NO¹⁴⁺ at a bond length of 0.6: a moment bootstrap for the energy, and which identities to add

An electron moves around two fixed nuclei on the z axis: A, of charge 8, at z = −0.3, and B, of charge 7, at z = 0.3. Its distances are a from A and b from B. E is the ground-state energy. In atomic units, without the constant Coulomb energy between A and B,
  H = −∇²/2 + V, with V = −8/a − 7/b.
A large variational calculation gives E ≈ −44.2037 (computed), and the continuum starts at 0. The task is to prove a lower bound without a basis set.

Use the prolate spheroidal coordinates λ = 5(a + b)/3 and μ = 5(a − b)/3, and let p = λ² − μ², so that λ ≥ 1, −1 ≤ μ ≤ 1 and V = 10μ/(3p) − 50λ/p. The lowest state is unique and has no nodes, so it is a function of λ and μ. With Δ = ∇²,
  |∇λ|² = 100(λ² − 1)/(9p), |∇μ|² = 100(1 − μ²)/(9p), ∇λ·∇μ = 0, Δλ = 200λ/(9p), Δμ = −200μ/(9p).

Let ψ be the lowest state, ⟨X⟩ the mean of X with weight |ψ|², and g = ∇ ln ψ. For any function f, ⟨f(H − E)⟩ = 0, which after integrating by parts reads
  ⟨f|g|²/2 + f(V − E) − Δf/4⟩ = 0.
For any vector field Y, integrating by parts gives
  ⟨Y·g + div Y/2⟩ = 0,
where div(h∇v) = ∇h·∇v + hΔv. Here Y and ∇f must stay bounded near the charges, have no jumps, and grow at most like a power, so that no boundary term is left. The bootstrap keeps a few of these identities, forgets that they come from a wave function, and allows any probability distribution of the configuration and of g that satisfies them. The bound is the lowest energy of any allowed distribution. An identity that this distribution already satisfies can't improve it alone. One that it violates may not either, if other distributions tie with it. To prove a bound, add the identities with multipliers, so that f and Y become sums. Completing the square in g gives
  ⟨f(V − E) − Δf/4 + div Y/2 − |Y|²/(2f)⟩ ≤ 0, provided that f ≥ 0.
So if the function in these brackets is nowhere negative with E₀ in place of E, then (E − E₀)⟨f⟩ ≥ 0, and E ≥ E₀. “Proved” means that this was verified rigorously for all configurations by Bernstein subdivision. Proved bounds are rounded down, and the gaps and their percentages come from the bounds and E as printed. Limits are for ε → 0⁺, and a vanishing probability can still add to a mean that is large there. The distributions are rounded, so they meet even the kept identities only to within about 3% of their terms.

Each round scans a list of 19 simple identities for single additions, taking each f with its matching Y. It also looks for groups, by adding all the identities up to some degree and, if they gain, dropping the least useful in turn. It sets aside additions that gain too little, are numerically doubtful, or would bring more than 6 new identities or 17 in all. Of the rest it keeps the one with the largest estimate of ln(old gap/new gap)/(n + 1), even if another has a better bound. Here n is the number of identities added, and the gap is to the computed E. Any other additions shown are picked afterwards, and only if their bounds are worse and don't nearly tie. The tests on the distributions also come afterwards, and play no part in the choice.

Start with (1) and (2):
  (1) f = 1: ⟨|g|²⟩/2 + 10⟨μ/p⟩/3 − 50⟨λ/p⟩ − E = 0.
  (2) Y = ∇λ: ⟨∇λ·g⟩ + 100⟨λ/p⟩/9 = 0.
With f = 1 and Y = 4.8∇λ, E ≥ −128 is proved, which leaves a gap of 84 to the computed E.
The allowed distribution with the lowest energy is about this one (computed), which no wave function has:
  probability 1 at λ = 1/ε + 1, μ = 0 (far away, in the midplane), with g = −4.8∇λ
  probability 9.6ε at λ = 1, μ = ε − 1 (at A), with g = −4.8∇λ

Round 1. Some of the candidate identities, tested on this distribution with E = −128:
  (3) f = λ: ⟨λ|g|²⟩/2 − 50⟨λ/p⟩/9 − 50⟨λ²/p⟩ + 10⟨λμ/p⟩/3 − E⟨λ⟩ = 0.
    Here the left side tends to +∞.
  (4) Y = λ∇λ: ⟨λ∇λ·g⟩ + 50⟨λ²/p⟩/3 − 50⟨1/p⟩/9 = 0.
    Here the left side tends to −∞.
  (5) Y = ∇μ: ⟨∇μ·g⟩ − 100⟨μ/p⟩/9 = 0.
    Here the left side is 0 + 53.3 ≈ 53.3.
  (6) Y = μ∇μ: ⟨μ∇μ·g⟩ + 50⟨1/p⟩/9 − 50⟨μ²/p⟩/3 = 0.
    Here the left side is 0 + 26.7 − 80.0 ≈ −53.3.
Adding identities to those kept so far would give (computed):
  (3) and (4): E ≥ −126
  (5): E ≥ −112
  (6): E ≥ −50
Keep (6). With f = 1 and Y = 2.73∇λ − 2.4μ∇μ, E ≥ −49.6 is proved, which leaves a gap of 5.4.
The allowed distribution with the lowest energy is about this one (computed), which no wave function has:
  probability 1 at λ = 1.2, μ = −0.83 (0.11 from A), with g = −2.73∇λ − 1.99∇μ

Round 2. Some of the candidate identities, tested on this distribution with E = −49.6:
  (7) f = μ²: ⟨μ²|g|²⟩/2 − 50⟨1/p⟩/9 + 50⟨μ²/p⟩/3 − 50⟨λμ²/p⟩ + 10⟨μ³/p⟩/3 − E⟨μ²⟩ = 0.
    Here the left side is 23.0 − 7.4 + 15.3 − 55.0 − 2.5 + 34.2 ≈ 7.6.
  (8) Y = μ²∇λ: ⟨μ²∇λ·g⟩ + 100⟨λμ²/p⟩/9 = 0.
    Here the left side is −12.2 + 12.2 ≈ 0.0.
  (9) Y = μ∇λ: ⟨μ∇λ·g⟩ + 100⟨λμ/p⟩/9 = 0.
    Here the left side is 14.7 − 14.7 ≈ 0.0.
  (10) Y = λ∇μ: ⟨λ∇μ·g⟩ − 100⟨λμ/p⟩/9 = 0.
    Here the left side is −11.0 + 14.7 ≈ 3.7.
Adding identities to those kept so far would give (computed):
  (9): no gain (meaning under about 1% of what is left to gain)
  (10): E ≥ −48.4
  (7) and (8): E ≥ −46.5
Keep (7) and (8). Leaving one of them out would give, for example (computed):
  (7) alone: E ≥ −48.8
  (8) alone: no gain
With f = 1 + 0.7μ² and Y = (2.63 + 1.8μ²)∇λ − 3.08μ∇μ, E ≥ −46.6 is proved, which leaves a gap of 2.4.
The allowed distribution with the lowest energy is about this one (computed), which no wave function has:
  probability 0.83 at λ = 1.21, μ = −0.65 (0.17 from A), with g = −2.62∇λ − 1.55∇μ
  probability 0.17 at λ = 1.21, μ = −1 (on the axis, 0.063 from A), with g = −2.61∇λ − 1.81∇μ

Round 3. Some of the candidate identities, tested on this distribution with E = −46.6:
  (5) as above.
    Here the left side is −7.93 + 9.83 ≈ 1.90.
  (3) as above.
    Here the left side is 32.3 − 7.8 − 85.1 − 3.6 + 56.4 ≈ −7.8.
  (4) as above.
    Here the left side is −19.0 + 28.4 − 6.5 ≈ 2.9.
  (11) f = μ: ⟨μ|g|²⟩/2 + 50⟨μ/p⟩/9 − 50⟨λμ/p⟩ + 10⟨μ²/p⟩/3 − E⟨μ⟩ = 0.
    Here the left side is −19.6 − 4.9 + 53.5 + 2.3 − 33.1 ≈ −1.8.
  (9) as above.
    Here the left side is 11.9 − 11.9 ≈ 0.0.
  (10) as above.
    Here the left side is −9.6 + 11.9 ≈ 2.3.
Adding identities to those kept so far would give (computed):
  (5): E ≥ −45.93
  (3) and (4): E ≥ −46.42
  (9), (10) and (11): E ≥ −45.27
Keep (9), (10) and (11). Leaving one of them out would give, for example (computed):
  (9) and (11) alone: E ≥ −46.34
  (10) and (11) alone: E ≥ −45.98
With f = 1 − 0.33μ + 0.34μ² and Y = (2.4 − 0.9μ + 1.1μ²)∇λ + (0.66λ − 2.5μ)∇μ, E ≥ −45.29 is proved, which leaves a gap of 1.1.
The allowed distribution with the lowest energy is about this one (computed), which no wave function has:
  probability 0.729 at λ = 1.239, μ = −0.63 (0.18 from A), with g = −2.53∇λ − 1.78∇μ
  probability 0.14 at λ = 1.183, μ = −1 (on the axis, 0.055 from A), with g = −2.63∇λ − 1.96∇μ
  probability 0.088 at λ = 1.079, μ = 0.75 (0.099 from B), with g = −2.48∇λ + 1.23∇μ
  probability 0.043 at λ = 1.7, μ = 1 (on the axis, 0.21 from B), with g = −2.57∇λ + 1.36∇μ

Round 4. Some of the candidate identities, tested on this distribution with E = −45.29:
  (12) Y = μ³∇λ: ⟨μ³∇λ·g⟩ + 100⟨λμ³/p⟩/9 = 0.
    Here the left side is 4.99 − 5.64 ≈ −0.65.
  (13) f = λμ: ⟨λμ|g|²⟩/2 + 10⟨λμ²/p⟩/3 − 50⟨λ²μ/p⟩ − E⟨λμ⟩ = 0.
    Here the left side is −17.4 + 2.9 + 45.8 − 26.7 ≈ 4.6.
  (14) Y = λμ∇λ: ⟨λμ∇λ·g⟩ + 50⟨λ²μ/p⟩/3 − 50⟨μ/p⟩/9 = 0.
    Here the left side is 9.7 − 15.3 + 3.5 ≈ −2.1.
  (3) as above.
    Here the left side is 34.0 − 7.8 − 85.5 − 2.5 + 56.0 ≈ −5.8.
  (4) as above.
    Here the left side is −19.6 + 28.5 − 6.4 ≈ 2.5.
  (15) f = μ³: ⟨μ³|g|²⟩/2 − 50⟨μ/p⟩/3 + 100⟨μ³/p⟩/3 − 50⟨λμ³/p⟩ + 10⟨μ⁴/p⟩/3 − E⟨μ³⟩ = 0.
    Here the left side is −8.0 + 10.4 − 14.2 + 25.4 + 1.7 − 11.0 ≈ 4.3.
  (5) as above.
    Here the left side is −6.77 + 6.91 ≈ 0.14.
Adding identities to those kept so far would give (computed):
  (13) and (14): no gain
  (3) and (4): E ≥ −45.11
  (5): E ≥ −45.24
  (12) and (15): E ≥ −44.85
Keep (12) and (15). Leaving one of them out would give, for example (computed):
  (12) alone: E ≥ −45.25
  (15) alone: E ≥ −44.91
With f = 1 − 0.42μ + 0.5μ² + 0.24μ³ and Y = (2.43 − 0.9μ + 1.4μ² + 0.3μ³)∇λ + (0.79λ − 2.56μ)∇μ, E ≥ −44.88 is proved, which leaves a gap of 0.68.
The allowed distribution with the lowest energy is about this one (computed), which no wave function has:
  probability 0.508 at λ = 1.212, μ = −0.89 (0.097 from A), with g = −2.58∇λ − 2.02∇μ
  probability 0.38 at λ = 1.23, μ = −0.4 (0.25 from A), with g = −2.43∇λ − 1.62∇μ
  probability 0.097 at λ = 1.219, μ = 0.65 (0.17 from B), with g = −2.51∇λ + 0.7∇μ
  probability 0.015 at λ = 1.23, μ = 1 (on the axis, 0.069 from B), with g = −2.45∇λ + 1.2∇μ

Round 5. Some of the candidate identities, tested on this distribution with E = −44.88:
  (5) as above.
    Here the left side is −7.34 + 7.69 ≈ 0.35.
  (16) f = λ²: ⟨λ²|g|²⟩/2 + 50⟨1/p⟩/9 − 50⟨λ²/p⟩/3 − 50⟨λ³/p⟩ + 10⟨λ²μ/p⟩/3 − E⟨λ²⟩ = 0.
    Here the left side is 40 + 6 − 28 − 104 − 3 + 67 ≈ −22.
  (17) Y = λ²∇λ: ⟨λ²∇λ·g⟩ + 200⟨λ³/p⟩/9 − 100⟨λ/p⟩/9 = 0.
    Here the left side is −23.2 + 46.2 − 15.6 ≈ 7.4.
  (3) as above.
    Here the left side is 32.8 − 7.8 − 85.4 − 2.8 + 54.7 ≈ −8.5.
  (4) as above.
    Here the left side is −19.0 + 28.5 − 6.4 ≈ 3.1.
  (13) as above.
    Here the left side is −19.9 + 2.9 + 50.9 − 28.7 ≈ 5.2.
  (14) as above.
    Here the left side is 11.3 − 17.0 + 3.8 ≈ −1.9.
Adding identities to those kept so far would give (computed):
  (5): E ≥ −44.84
  (16) and (17): no gain
  (3) and (4): E ≥ −44.71
  (13) and (14): no gain
  (3), (5) and (16): E ≥ −44.47
Keep (3), (5) and (16). Leaving one of them out would give, for example (computed):
  (5) and (16) alone: E ≥ −44.84
  (3) and (5) alone: E ≥ −44.84
With f = 1 − 0.148λ − 0.3483μ + 0.03λ² + 0.444μ² + 0.203μ³ and Y = (2.1188 − 0.886μ + 1.2μ² + 0.5μ³)∇λ + (0.75 + 0.048λ − 2.206μ)∇μ, E ≥ −44.48 is proved, which leaves a gap of 0.28.
One more round was tried, but did not end in a better proved bound.

With 13 identities, the gap is 0.33% of the first one, and 0.63% of the binding energy.